Random springs in a harmonic Lieb lattice: the zero-point energy

Atoms of mass 1 on the infinite Lieb lattice (A sites at the corners of squares and B sites on their edges) have one displacement x each. An A site (1/3 of all) has 4 neighbours, and a B site has 2 neighbours. A bond costs ½K(x_i − x_j)², with K = 1. Independently, with probability 1/5, each bond has its stiffness multiplied by 4.
Bound the quantum ground-state energy per atom, e, with ħ = 1.

Bounds and ranges, including those in percent, are rounded outwards (lower ends down, upper ends up). Gaps and other percentages come from the printed bounds.

Let ξ = 1 or 4 be the factor on a bond's stiffness, so that ξ_k = ⟨ξᵏ⟩ = 1.6, 4, 13.6, 52, 205.6. With D the force-constant matrix in mass-weighted coordinates, e = ½ tr √D per atom. This is 0.75734 to 0.75739 if every ξ = 1, and 1.51469 to 1.51477 if every ξ = 4. It is jointly concave in the ξ's and, as a trace norm, jointly convex in their square roots. By Jensen's inequality, the uniform crystal with ξ = 1.6 gives e ≤ 0.9581, and that with ξ = 1.44 = ⟨√ξ⟩² gives e ≥ 0.9088. The latter is also the energy of two pure domains, up to rounding.

At most μ₀ = 1 mode per atom can have ω > 0. The moments μ_k = tr Dᵏ per atom are sums over closed walks on the springs. Staying on one has the weight K(1/m_i + 1/m_j), and stepping to another at the same atom ±K/m. Using one bond j times brings a factor ξ_j:
μ₁ = (8/3)ξ₁ = 64/15
μ₂ = (16/3)ξ₂ + (16/3)ξ₁² = 2624/75
μ₃ = (32/3)ξ₃ + 32ξ₁ξ₂ + 8ξ₁³ = 143488/375
μ₄ = (64/3)ξ₄ + (256/3)ξ₁ξ₃ + 48ξ₂² + 96ξ₁²ξ₂ + 8ξ₁⁴ = 8943104/1875
μ₅ = (128/3)ξ₅ + (640/3)ξ₁ξ₄ + (800/3)ξ₂ξ₃ + 320ξ₁²ξ₃ + 360ξ₁ξ₂² + 160ξ₁³ξ₂ = 4800512/75

Now 2e sums ω over the modes, and μ_k sums ω²ᵏ. By Hölder's inequality, e ≤ ½√(μ₀μ₁) ≤ 1.0328 and e ≥ ½√(μ₁³/μ₂) ≥ 0.7449. Polynomials that are nonnegative for ω ≥ 0 and have no odd power beyond ω, summed over the modes, do better:
(ω − 1.5)²(ω − 3.5)²(ω² + 10ω + 30.25) = ω⁶ − 34.25ω⁴ + 576.4375ω² − 1312.5ω + 833.765625 ≥ 0, so 2625e ≤ 833.765625μ₀ + 576.4375μ₁ − 34.25μ₂ + μ₃, or e ≤ 0.9439.
ω(ω − 2)²(ω − 4)²(11ω³ + 132ω² + 556ω + 864) = 11ω⁸ − 456ω⁶ + 6576ω⁴ − 47360ω² + 55296ω ≥ 0, so 110592e ≥ 47360μ₁ − 6576μ₂ + 456μ₃ − 11μ₄, or e ≥ 0.8500.

Such polynomials with n double roots need the moments up to μ_2n, and the best roots are Gauss nodes. The moments are exact, from an expansion in the fluctuations of ξ with the listed number of terms.
n | μ_2n/μ_(2n−1) | terms | e ≥ | e ≤ | gap/upper bound | seconds from n − 1 to n
2 | 12.5 | 115 | 0.8592 | 0.9435 | 8.9% | 0.002
3 | 14.1 | 547 | 0.8916 | 0.9307 | 4.2% | 0.003
4 | 15.2 | 2510 | 0.9049 | 0.9258 | 2.3% | 0.008
5 | 16.1 | 11146 | 0.9113 | 0.9240 | 1.4% | 0.03
6 | 16.9 | 48622 | 0.9139 | 0.9227 | 0.95% | 0.2
8 | 18.1 | 902236 | 0.9180 | 0.9218 | 0.41% | 3
9 | 18.5 | 3835178 | 0.91874 | 0.92147 | 0.30% | 16
In all, 0.91874 ≤ e ≤ 0.92147.

The random mixture lies 1.0% to 1.4% above two pure domains. At other probabilities, with n = 8:
probability | μ₁ | μ₂ | e ≥ | e ≤ | excess over domains
0.1 | 52/15 | 1676/75 | 0.8371 | 0.8406 | 0.4% to 1.0%
0.25 | 14/3 | 125/3 | 0.9580 | 0.9618 | 1.1% to 1.6%
0.5 | 20/3 | 236/3 | 1.1532 | 1.1566 | 1.5% to 1.9%
0.75 | 26/3 | 365/3 | 1.33889 | 1.34142 | 1.0% to 1.3%
0.9 | 148/15 | 11276/75 | 1.44509 | 1.44705 | 0.4% to 0.6%